The transverse-field Ising model on a 7-site fragment of the face-centred cubic lattice, at Γ = 1.5

With Pauli matrices on 7 sites, H = C − Γ Σ Xᵢ and C = Σ J ZᵢZⱼ over 11 bonds:
J = −1 on 1–3, 1–5, 2–4, 2–5, 2–6, 3–5, 4–5, 4–7, 5–6, 5–7, 6–7
Bound the lowest energy E₀.

Bounds are rounded outwards (lower ones down, upper ones up), and the values g(b) are rounded down before they are summed. Errors come from the printed bounds.

C is least, −11, in 2 configurations, such as all up. So −11 − 7×1.5 = −21.5 ≤ E₀ ≤ −11. Give each site half of its bonds' energy, of size at most ½Σ|J|. Xᵢ anticommutes with that, so E₀ ≥ −2×√(1.5² + 1²) − 4×√(1.5² + 1.5²) − √(1.5² + 3²) ≥ −15.445.

No off-diagonal element is positive, so E₀ ≥ min Hψ/ψ over configurations, for any ψ > 0 (Barta). Take ψ = r^(C/2) with r = 0.743. If flipping site i raises C by 2bᵢ, then Hψ/ψ = Σ g(bᵢ) with g(b) = −b/2 − 1.5×0.743ᵇ, which is at least −3.253 at b = 6, −2.458 at 4, −2.116 at 3, −1.829 at 2, −1.615 at 1, −1.5 at 0, −1.519 at −1, −1.718 at −2, −2.157 at −3, −2.922 at −4, −5.916 at −6. The worst configuration at each value of C:
C | configurations | down spins of the worst | Hψ/ψ
−11 | 2 | {} | g(6) + 4g(3) + 2g(2) ≥ −15.375
−7 | 6 | {1} | g(4) + 4g(3) + g(0) + g(−2) ≥ −14.14
−5 | 8 | {2} | g(4) + g(3) + 2g(2) + 2g(1) + g(−3) ≥ −13.619
−3 | 10 | {1,3,5} | 2g(2) + 4g(1) + g(−2) ≥ −11.836
−1 | 32 | {1,2} | g(3) + g(2) + 2g(1) + g(0) + g(−2) + g(−3) ≥ −12.55
1 | 34 | {5} | 4g(1) + 2g(0) + g(−6) ≥ −15.376
3 | 24 | {2,5} | g(1) + 2g(0) + 3g(−1) + g(−4) ≥ −12.094
5 | 12 | {1,4,6} | 2g(0) + 2g(−1) + g(−2) + 2g(−3) ≥ −12.07
So Barta's bound is E₀ ≥ −15.376.

The eigenvector certifies −13.90198 ≤ E₀ ≤ −13.90197. It has mean X ≈ 0.57, and weight ≈ 0.53 on the 2 minima of C. Optimized Barta and Rayleigh bounds, with sizes counted after symmetry, and errors from that upper end relative to the 2.90197 that it gains below −11:
  log ψ ∝ C (1 parameter): −15.371 (51%) and −13.728 (6.0%)
  a weight per bond (4 parameters): −14.718 (28%) and −13.754 (5.1%)
  + ZᵢZⱼ at distance 2 (6 parameters): −14.206 (10%) and −13.863 (1.3%)
  + any function of each bᵢ (11 parameters): −13.917 (0.52%) and −13.9017 (<0.01%)
Minimizing ⟨H⟩ subject only to ⟨O†O⟩ ≥ 0 needs no enumeration. It gives −14.208 (11%; 21 moments) with O spanned by 1 and single Paulis, −14.208 (11%; 36 moments) with bond ZZ too and −13.920 (0.62%; 124 moments, 0.2 s) with all bond strings.

The two simple lower bounds at other fields, each retuned:
Γ | anticommutation ≥ | r | Barta ≥ | E₀ ≤
0.25 | −11.16 | 0.531 | −11.30 | −11.07
1 | −13.21 | 0.686 | −13.34 | −12.26
3 | −23.99 | 0.8424 | −23.51 | −22.24
10 | −70.99 | 0.9496 | −70.63 | −70.29